Bounding an observable with 2-RDM conditions: two C–S σ bonds and two lone pairs of the molecule C₃H₈S (SMILES CCSC) with its S–C4 bond stretched to 2.50 Å

The molecule C₃H₈S (SMILES CCSC, with its heavy atoms numbered from the left), with its S–C4 bond stretched from 1.82 to 2.50 Å. Bond lengths in Å: C2–S 1.83. We keep 8 electrons in 6 atom-centred combinations of RHF/6-31G orbitals, and freeze the other 34. They are 1 = p(S→C4), 2 = sp(C4→S), 3 = sp(C2→S), 4 = sp(S→C2), 5 = s(S), 6 = p(S).

H = Σ h_pq E_pq + ½ Σ (pq|rs)(E_pq E_rs − δ_qr E_ps), where E_pq = a_p†a_q + b_p†b_q, and a and b annihilate up and down electrons. Our bounds are for this finite model, defined by these rounded integrals, with h_pq = h_qp, (pq|rs) = (qp|rs) = (rs|pq) and all others zero. Repulsion integrals under 3 were replaced by their mean field. All energies are in millihartree.
h11 = −3132, h22 = −2002, h33 = −2547, h44 = −3292, h55 = −3469, h66 = −3047, h12 = −100, h13 = −30, h14 = −69, h15 = −152, h23 = −3, h24 = −4, h25 = −39, h34 = −373, h35 = −108, h36 = 1, h45 = −244, h46 = 2
(11|11) = 502, (11|22) = 282, (11|33) = 296, (11|44) = 460, (11|55) = 459, (11|66) = 424, (22|22) = 627, (22|33) = 184, (22|44) = 229, (22|55) = 220, (22|66) = 225, (33|33) = 745, (33|44) = 395, (33|55) = 272, (33|66) = 296, (44|44) = 574, (44|55) = 466, (44|66) = 451, (55|55) = 562, (55|66) = 461, (66|66) = 466
(12|12) = 7, (14|14) = 42, (15|15) = 81, (16|16) = 31, (34|34) = 13, (35|35) = 5, (45|45) = 67, (46|46) = 40, (56|56) = 90
(11|13) = 4, (11|14) = 16, (11|15) = 41, (11|34) = 6, (11|35) = 6, (11|45) = 17, (22|12) = −5, (22|13) = 4, (22|14) = 13, (22|15) = 45, (22|25) = −13, (22|45) = −4, (33|13) = −6, (33|14) = 12, (33|15) = −6, (33|23) = −5, (33|34) = 15, (33|35) = −36, (33|45) = 57, (44|12) = −6, (44|14) = 12, (44|15) = 5, (44|34) = 26, (44|45) = 58, (55|12) = −9, (55|13) = 3, (55|14) = −21, (55|15) = −16, (55|25) = 5, (55|34) = −4, (55|35) = 17, (55|45) = −25, (66|12) = −4, (66|14) = 4, (66|15) = 13, (66|34) = 7, (66|35) = 6, (66|45) = 23
(12|14) = 3, (12|15) = 8, (13|15) = 4, (13|45) = −3, (14|15) = 22, (14|34) = 4, (14|35) = −3, (14|45) = 7, (15|25) = −7, (15|34) = −3, (15|45) = −19, (16|46) = 6, (16|56) = 16, (34|45) = 15, (35|45) = −11, (36|46) = 3, (36|56) = 4, (46|56) = 28

We want two-sided bounds on A = E15, the bond order between s(S) and p(S→C4), in the lowest singlet. Which conditions matter for it? The variational 2-RDM (two-electron reduced density matrix) lower bound, or bootstrap, is a semidefinite program. Its unknowns are the one- and two-body moments (expectation values), and it minimizes ⟨H⟩ under conditions that the true state meets. The moments that it finds, the minimizer, need not be those of any state. They can be taken real, and averaged over spin rotations. We start with the sum rules ⟨N⟩ = 8, ⟨E_pq N⟩ = 8⟨E_pq⟩ and ⟨S²⟩ = 0, and with ⟨O†O⟩ ≥ 0 for every O that removes two electrons (the P condition), adds two (Q) or moves one (G). To bound A, we minimize ⟨A⟩ or ⟨−A⟩ instead, with the ceiling ⟨H⟩ ≤ −14777.85, which is just above the energy of the trial state. At each step we try further conditions, going on to larger ones, up to a limit, if none gains much. We shortlist them by their results, and from that list keep the cheapest that narrows the range at least half as much as the best. Tables also give the gain in the energy bound.

For orbital 1, say, α1 = a1†a1, β1 = b1†b1, α1′ = 1 − α1, n1 = E11, m1 = 2 − n1, q1 = n1 − 1, S1 is its spin, and z1 and s1 project on zero and single occupation. A configuration lists the number of electrons in each orbital. We compare with a trial state, here the lowest singlet eigenvector, at −14777.858. Its main configurations, with their weights rounded down, are 111122 43.6%, 110222 15.6%, 112022 13.1%, 201122 10.7%, 021122 5.1%, 202022 3.7%. Numbers are computed in floating point unless they are called proved. Proved bounds are rounded outwards. Unproved energies and gains can be off by 1 in their last digit, as we round them so that they add up. Working uses the printed numbers, an expectation value given without working uses the unrounded moments, and a 0 may be a small number rounded.

The trial state has ⟨A⟩ = 0.0407. Adding λA to H, made Hermitian, would change its energy by λ⟨A⟩ − ½χλ² to second order, with χ = 1.08 per hartree. So actual states with a small extra energy g can shift ⟨A⟩ by about √(2χg). P, Q and G bound the energy by −14779.542, which is g = 1.692 below the ceiling, and that suggests a range of ±0.0605. Diagonalizing H + λA for all λ shows that actual singlet states within that g shift it by −0.0604 and +0.0601 at most.

Step 1. The range is −0.0193 to 0.1009, a width of 0.1202. We always look at the end that is further from the trial state's value. Here that is the upper end, the minimizer of ⟨−A⟩. We show a few of the moments, rounded, in units of 10⁻⁵. We mostly pick ones that differ a lot from the trial state's, or that A or a test below depends on.
moment | meaning | trial state | minimizer
z6 | p(S) empty | 29 | 68
S1·S2 | spin correlation of p(S→C4) and sp(C4→S) | −54391 | −54638
S1·S4 | spin correlation of p(S→C4) and sp(S→C2) | 1501 | 2976
S2·S3 | spin correlation of sp(C4→S) and sp(C2→S) | 1423 | 2983
S2·S6 | spin correlation of sp(C4→S) and p(S) | 0 | −27
E15 | an electron from s(S) to p(S→C4) | 4068 | 10094
E25 | an electron from s(S) to sp(C4→S) | −1369 | −6243
Against the trial state, the minimizer changes the terms of H that move no electrons by −0.71. Among the others, it saves most on moving an electron from s(S) to p(S→C4) (−9.12).

In the first two steps we search separately for broken equations ⟨[H, E_pq]⟩ = 0, and may reserve a numbered test for one of them, even if other kinds of test promise more. To find the other numbered tests, we scan thousands of simple inequalities at the minimizer, and pick a few that it breaks, favouring short ones with a large estimated gain.

(1) An eigenstate's energy doesn't change to first order when p(S→C4) is rotated into s(S), so ⟨[H, E51]⟩ = 0. We write out the commutator's largest terms, with the moments as plain numbers, and add the others last.
⟨[H, E51]⟩ = ⟨117.5 − 461 E15 − 42 E21 − 41 s1 + 119 E15n1 + 45 q1q2 − 117.5 q1 + …⟩ = 117.5 − 461(0.10094) − 42(0.84736) − 41(0.7293) + 119(0.10089) + 45(−0.25193) − 117.5(0.09536) + (−20.067) = −25.1265, which is impossible.

Erdahl's T2 condition is ⟨O†O + OO†⟩ ≥ 0 for any sum O of products of a creator followed by two annihilators. The three-body terms cancel.
(2) This tests the spins and occupations of p(S→C4), sp(C4→S) and sp(S→C2) with the T2 operators u = b1†a1a2, v = b3†a3a4 and w = b4†a2a4, writing (u,v) for ⟨u†v + vu†⟩.
(u,u) = ⟨α1β1′α2 + α1′β1α2′⟩ = ⟨β1 − α1β1 + α1α2 − β1α2⟩ = 54768 − 18303 + 959 − 37384 = 40
(v,v) = ⟨α3β3′α4 + α3′β3α4′⟩ = ⟨β3 − α3β3 + α3α4 − β3α4⟩ = 48608 − 18370 + 198 − 30293 = 143
(w,w) = ⟨α2α4β4′ + α2′α4′β4⟩ = ⟨β4 + α2α4 − α2β4 − α4β4⟩ = 51547 + 23249 − 25364 − 21382 = 28050
(u,v) = 0
(u,w) = ⟨a1†b4†b1a4⟩ = −1984
(v,w) = ⟨−a3†b4†b3a2⟩ = 811
For O = 15u − 4v + w, (O,O) = 225(40) + 16(143) + 28050 − 120(0) + 30(−1984) − 8(811) = −26670, which is impossible. The trial state gives 18064.

(3) X = β2 + α6′ − β6′ takes integer values, so X(X − 1) ≥ 0.
⟨½X(X − 1)⟩ = ⟨β6′ + β2α6′ − β2β6′ − α6′β6′⟩ = 73 + 34 − 52 − 68 = −13, which is impossible. The trial state gives 0.4.

T1 is like T2, but for products of three annihilators. Braces limit O to some orbitals. Three sets in braces give the orbitals for each of O's three factors. Doublet or quartet limits O to that spin. We can ask that a few orbitals have a positive reduced density matrix, with only the electron numbers and spins that the other orbitals can complete. Its higher moments are new unknowns, shared with any other condition on those orbitals. The Brillouin conditions are ⟨[H, E_pq]⟩ = 0, which holds in any eigenstate. The stability condition is ⟨[O†, [H, O]]⟩ ≥ 0 for every combination O of the E_pq, which keeps N and S and so can't lower the energy.
A condition's cost is its number of Lagrange multipliers: one for an equation or inequality, and r(r + 1)/2 for each spin block with r rows, which makes 2034 for P, Q and G.
To search for good orbitals for a type of condition, we estimate the gains of many choices for the end that we look at, solve with up to three of the most promising, and list the best for that end. Other candidates may just take the orbitals of a numbered test. In all we solve with 13 conditions, and list 9.
condition | cost | energy gain | least ⟨A⟩ | greatest ⟨A⟩ | width
(2) alone | 1 | 0.111 | −0.0193 | 0.0972 | 0.1165
(1) alone | 1 | 0.000 | 0.0113 | 0.0712 | 0.0599
(2) with any coefficients | 6 | 0.139 | −0.0189 | 0.0971 | 0.1160
Brillouin conditions | 15 | 0.000 | 0.0221 | 0.0609 | 0.0388
(3) for every choice of orbitals | 30 | 0.012 | −0.0191 | 0.1008 | 0.1199
quartet T2 on {1,4}†{1,3,4}{2,3,4} | 78 | 0.431 | −0.0117 | 0.0919 | 0.1036
density matrix of {2,3,4} | 91 | 0.655 | −0.0082 | 0.0861 | 0.0943
T1 on {1,2,3,4} | 220 | 0.228 | −0.0157 | 0.0962 | 0.1119
stability condition | 666 | 0.000 | −0.0193 | 0.1008 | 0.1201
The Brillouin conditions close 0% of the energy gap, but 68% of the range. We keep (1) alone.

Step 2. We look at the upper end, the minimizer of ⟨−A⟩. The unit is now 10⁻⁴.
moment | meaning | trial state | minimizer
S1·S4 | spin correlation of p(S→C4) and sp(S→C2) | 150 | 309
S2·S3 | spin correlation of sp(C4→S) and sp(C2→S) | 142 | 307
S2·S4 | spin correlation of sp(C4→S) and sp(S→C2) | −169 | −322
E15 | an electron from s(S) to p(S→C4) | 407 | 712
E42 | an electron from sp(C4→S) to sp(S→C2) | −236 | 25

(4) An eigenstate's energy doesn't change to first order when sp(C4→S) is rotated into sp(S→C2), so ⟨[H, E42]⟩ = 0.
⟨[H, E42]⟩ = ⟨−50 E21 + 8 E43 − 16 E21m1 + 13 E21n2 − 327 E32 + 4 E21E43 − 6 S1·S2 + …⟩ = −50(0.8359) + 8(0.9719) − 16(0.3571) + 13(0.3545) − 327(−0.0115) + 4(0.8663) − 6(−0.5588) + 10.54 ≈ −14.01, which is impossible.

(5) This tests the amplitude for moving two electrons from p(S→C4) and sp(C2→S) to sp(C4→S) and sp(S→C2) with the T2 operators u = b4†a3a4, v = b1†a2a4 and w = b2†a2a3.
(u,u) = ⟨α3α4β4′ + α3′α4′β4⟩ = ⟨β4 + α3α4 − α3β4 − α4β4⟩ = 5154 + 20 − 3031 − 2137 = 6
(v,v) = ⟨β1′α2α4 + β1α2′α4′⟩ = ⟨β1 − β1α2 − β1α4 + α2α4⟩ = 5408 − 3796 − 2638 + 2344 = 1318
(w,w) = ⟨α2β2′α3 + α2′β2α3′⟩ = ⟨β2 − α2β2 + α2α3 − β2α3⟩ = 4661 − 879 + 2321 − 2116 = 3987
(u,v) = ⟨−a2†b4†b1a3⟩ = −97
(u,w) = ⟨a2†b4†b2a4⟩ = 215
(v,w) = ⟨−a4†b2†b1a3⟩ = −2214
For O = 19u − 4v − 3w, (O,O) = 361(6) + 16(1318) + 9(3987) − 152(−97) − 114(215) + 24(−2214) = −3765, which is impossible. The trial state gives 3143.

We solve with 11 conditions, and list 7.
condition | cost | energy gain | least ⟨A⟩ | greatest ⟨A⟩ | width
(4) alone | 1 | 0.000 | 0.0143 | 0.0684 | 0.0541
Brillouin conditions | 15 | 0.000 | 0.0221 | 0.0609 | 0.0388
quartet T2 on {1,4}†{1,3,4}{2,3,4} | 78 | 0.432 | 0.0153 | 0.0672 | 0.0519
T2 on {1,2}†{3,4}{3,4,5} | 157 | 0.338 | 0.0124 | 0.0672 | 0.0548
quartet T1 | 210 | 0.000 | 0.0113 | 0.0712 | 0.0599
T1 on {1,3,4,5} | 220 | 0.203 | 0.0125 | 0.0687 | 0.0562
T2 on {1,2,4}†{2,3}{3,4} | 276 | 0.344 | 0.0131 | 0.0672 | 0.0541
We keep the Brillouin conditions.

Step 3. We look at the upper end, the minimizer of ⟨−A⟩.
moment | meaning | trial state | minimizer
S1·S4 | spin correlation of p(S→C4) and sp(S→C2) | 150 | 302
S2·S3 | spin correlation of sp(C4→S) and sp(C2→S) | 142 | 299
S2·S4 | spin correlation of sp(C4→S) and sp(S→C2) | −169 | −322
S3·S4 | spin correlation of sp(C2→S) and sp(S→C2) | −4483 | −4506
E15 | an electron from s(S) to p(S→C4) | 407 | 609

(6) This tests the amplitude for moving two electrons from sp(C2→S) to sp(C4→S) and sp(S→C2) with the T2 operators u = b4†a3a4, v = b2†a2a3 and w = b3†a2a4.
(u,u) = ⟨α3α4β4′ + α3′α4′β4⟩ = ⟨β4 + α3α4 − α3β4 − α4β4⟩ = 5157 + 23 − 3027 − 2142 = 11
(v,v) = ⟨α2β2′α3 + α2′β2α3′⟩ = ⟨β2 − α2β2 + α2α3 − β2α3⟩ = 4626 − 785 + 2299 − 2099 = 4041
(w,w) = ⟨α2β3′α4 + α2′β3α4′⟩ = ⟨β3 − α2β3 + α2α4 − β3α4⟩ = 4857 − 2099 + 2324 − 3027 = 2055
(u,v) = ⟨a2†b4†b2a4⟩ = 215
(u,w) = ⟨−a2†b4†b3a3⟩ = 95
(v,w) = ⟨−a4†b2†b3a3⟩ = 95
For O = 20u − v − w, (O,O) = 400(11) + 4041 + 2055 − 40(215) − 40(95) + 2(95) = −1714, which is impossible. The trial state gives 3398.

A triangle inequality says that the probabilities of an occupation pattern on three spin orbitals and of its opposite have a nonnegative sum.
condition | cost | energy gain | least ⟨A⟩ | greatest ⟨A⟩ | width
density matrix of {2,3,4} | 91 | 0.668 | 0.0249 | 0.0560 | 0.0311
quartet T1 | 210 | 0.000 | 0.0221 | 0.0609 | 0.0388
density matrices of {1,2,4}, {1,3,4} and {2,3,4} | 273 | 0.880 | 0.0273 | 0.0549 | 0.0276
T2 on {2,3,4} | 423 | 0.249 | 0.0231 | 0.0595 | 0.0364
all triangle inequalities | 440 | 0.013 | 0.0222 | 0.0608 | 0.0386
doublet T1 on {1,2,4}{2,3,4}{2,3,4,5} | 496 | 0.448 | 0.0239 | 0.0580 | 0.0341
stability condition | 666 | 0.000 | 0.0221 | 0.0609 | 0.0388
We keep the density matrix of {2,3,4}.

Step 4. We look at the lower end, the minimizer of ⟨A⟩.
moment | meaning | trial state | minimizer
s1 | p(S→C4) singly occupied | 7276 | 7017
s2 | sp(C4→S) singly occupied | 7322 | 7092
E15 | an electron from s(S) to p(S→C4) | 407 | 249
E21 | an electron from p(S→C4) to sp(C4→S) | 8634 | 8872
E41 | an electron from p(S→C4) to sp(S→C2) | 475 | 604

T2′ extends T2 by letting each of its two squares add its own single annihilators, on any of the same orbitals, to O.
We solve with 17 conditions, and list 8.
condition | cost | energy gain | least ⟨A⟩ | greatest ⟨A⟩ | width
T2 on {1,4}†{1,4}{2,3,4} | 308 | 0.018 | 0.0253 | 0.0560 | 0.0307
density matrix of {1,2,3,4} | 507 | 0.406 | 0.0294 | 0.0532 | 0.0238
T1 on {1,2,3,4,5} | 875 | 0.327 | 0.0278 | 0.0533 | 0.0255
T2′ on {2,3,4,5}†{2,4}{1,2,4} | 981 | 0.251 | 0.0271 | 0.0542 | 0.0271
doublet T2 on {1,3,4,5}†{1,2}{1,2,4,5} | 1176 | 0.111 | 0.0258 | 0.0554 | 0.0296
quartet T2 on {1,2,3,4,5} | 1275 | 0.767 | 0.0331 | 0.0482 | 0.0151
doublet T2 on {3,4,5}†{1,2,4,5}{1,2,3,4,5} | 2628 | 0.265 | 0.0274 | 0.0540 | 0.0266
all of T1 | 2695 | 0.505 | 0.0302 | 0.0520 | 0.0218
We keep quartet T2 on {1,2,3,4,5}.

For comparison, we add whole conditions to P, Q and G in place of ours.
condition | cost | energy gap | width | width with the Brillouin conditions too
all of T1 | 2695 | 0.641 | 0.0747 | 0.0242
all of T2′ | 30201 | 0.012 | 0.0130 | 0.0042

For the conditions that we kept, the Lagrange multipliers write A and −A as constants plus terms with nonnegative expectation values (sum-of-squares certificates, too long to print). Rounding them and the trial state, checking in exact arithmetic and rounding the result outwards proves 0.0331 ≤ ⟨A⟩ ≤ 0.0482.